Bosons with attraction between neighbours on the triangular tube at filling 1

Each site of the infinite triangular tube (three legs, joined by a triangle of rungs at every step) holds any number of bosons, n = b†b. A site has 2 leg bonds and 2 rung bonds.
H = −Σ_leg K_ij − Σ_rung K_ij − (1/3) Σ_leg n_i n_j − (1/3) Σ_rung n_i n_j + Σ u_i, with K_ij = b_i†b_j + h.c. and u = 5n(n − 1).
Bound e, the lowest energy per site at mean density ⟨n⟩ = 1.

Bounds and percentage ranges are rounded outwards (lower ends down, upper ends up), and the tail's coefficients down. Gaps and other percentages come from the printed numbers.

Anderson's bound writes H as a sum of overlapping cluster Hamiltonians h, each at least its lowest level. Single bonds need no chemical potential here. Each h conserves N = Σ n, so small N can be diagonalized (levels at or near the minimum are rounded down, to certified floors). For the tail of large N, h is bounded by a sum of one-site floors, since ±K_ij ≤ n_i + n_j, and 2n_i n_j ≤ n_i² + n_j².
A leg bond has h = −K₁₂ − (1/3)n₁n₂ + ¼(u₁ + u₂). On |1, 1⟩, |2, 0⟩ (symmetrized) it is [−1/3, −2; −2, 5/2]. For N = 0…2 the lowest levels are 0, −1, −1.3676. For whole n the floor is (13/12)n² − 2.25n ≥ n − 13/6 on each end, so h ≥ N − 13/3, which is at least −1.3334 from N = 3 on.
A rung bond has the same h as a leg bond.
So e ≥ −1.3676 − 1.3676 ≥ −2.736.

For the star of bonds around a site, let h be 0.6u − n at the centre, plus the mean of 0.2u + 0.21n − K − (1/3)n n_centre over its 2 leg neighbours, plus the mean of 0.2u + 0.21n − K − (1/3)n n_centre over its 2 rung neighbours. For N = 0…9 the lowest levels are 0, −1.59, −2.166, −2.533, −2.7257, −2.724, −2.453, −1.952, −1.241, −0.32. For whole n the floor is (8/3)n² − 6n ≥ 1.2n − 68/15 on the centre, (5/12)n² − 0.895n ≥ 1.2n − 2.535 on each of 2 tips and (5/12)n² − 0.895n ≥ 1.2n − 2.535 on each of 2 tips, so h ≥ 1.2N − 14.674, which is at least −2.674 from N = 10 on. The stars add up to H with u replaced by u − 0.58n, so e ≥ 0.58 − 2.7257 ≥ −2.146.

Trial states bound e from above. The best Gutzwiller product of one-site states that was found has probabilities P(0), P(1), … ≈ 0.169, 0.670, 0.154, 0.007, <0.001, … with |⟨b⟩| = 0.85. From its unrounded amplitudes, on-site energy 1.761, neighbours' interaction −0.6667 and hopping −2.8881 give e ≤ −1.793. Products of clusters of 2 sites, holding 1/2 of the leg bonds, give −1.815. Matrix-product states of bond dimension 2, 4, 8 and 12 give −1.890, −1.918, −1.937 and −1.940.

In the table, a cluster's bonds first have equal weights within a class, each with its share of its ends. Then each u, n, K_ij and n_i n_j gets its own weight. The chemical potential is optimized for every entry. Sectors up to the listed N (lower for a row's smaller clusters) are certified one by one, on symmetric states, which hold the lowest level by Perron–Frobenius. A double star is a bond and every bond that touches it. A star's rim is the bonds among its tips. 'With all neighbours' adds every adjacent site, and all bonds among them. An asterisk means that the tail's floor is reached, so a higher N could do better. Gaps from the reweighted bounds to −1.940 are relative to T = 2.90, the size of the hopping energy in the matrix-product state.
clusters | sites | N ≤ | states in the largest sector | e ≥ (equal) | e ≥ (reweighted) | gap | seconds
bonds | 2, 2 | 24 | 13 | −2.736 | −2.736 | 27% | 0.2
triangles + leg bonds | 3, 2 | 6 | 7 | −2.569 | −2.564 | 22% | 0.08
4-rings | 4 | 8 | 45 | −2.277 | −2.277 | 12% | 0.05
stars | 5 | 9 | 245 | −2.162 | −2.144 | 7.0% | 0.3
stars with their rims | 5 | 11 | 448 | −2.181 | −2.144 | 7.0% | 1
sections 2 sites long | 6 | 11 | 392 | −2.131 | −2.131 | 6.6% | 0.3
double stars | 8, 7 | 17 | 58773 | −2.088 | −2.046 | 3.7% | 49
bonds with all neighbours | 8, 7 | 17 | 88605 | −2.076 | −2.041* | 3.5% | 80
triangles with all neighbours | 9 | 16 | 62634 | −2.039* | −2.024* | 2.9% | 27

For the triangles with all neighbours, leaving the weights of n, of u or of the bonds unoptimized gives −2.025, −2.037 or −2.038. With all weights free, also making equivalent sites agree on every P(n) up to n = 4 adds nothing visible. Thus −2.024 ≤ e ≤ −1.940, and the Gutzwiller bound is too high by 5.0% to 8.0% of T.

With the hopping scaled by s, using reweighted sections 2 sites long:
s | e ≥ | Gutzwiller e ≤ | its largest |⟨b⟩|
1/4 | −0.741 | −0.666 | 0
1/2 | −0.992 | −0.700 | 0.47
3/4 | −1.466 | −1.133 | 0.76
5/4 | −2.908 | −2.556 | 0.89
3/2 | −3.747 | −3.376 | 0.92
2 | −5.521 | −5.117 | 0.95
As e is concave in s, the true hopping energy at s = 1 is at least (−5.521 + 1.94)/1 = −3.581 and at most (−1.94 + 0.992)/0.5 = −1.896.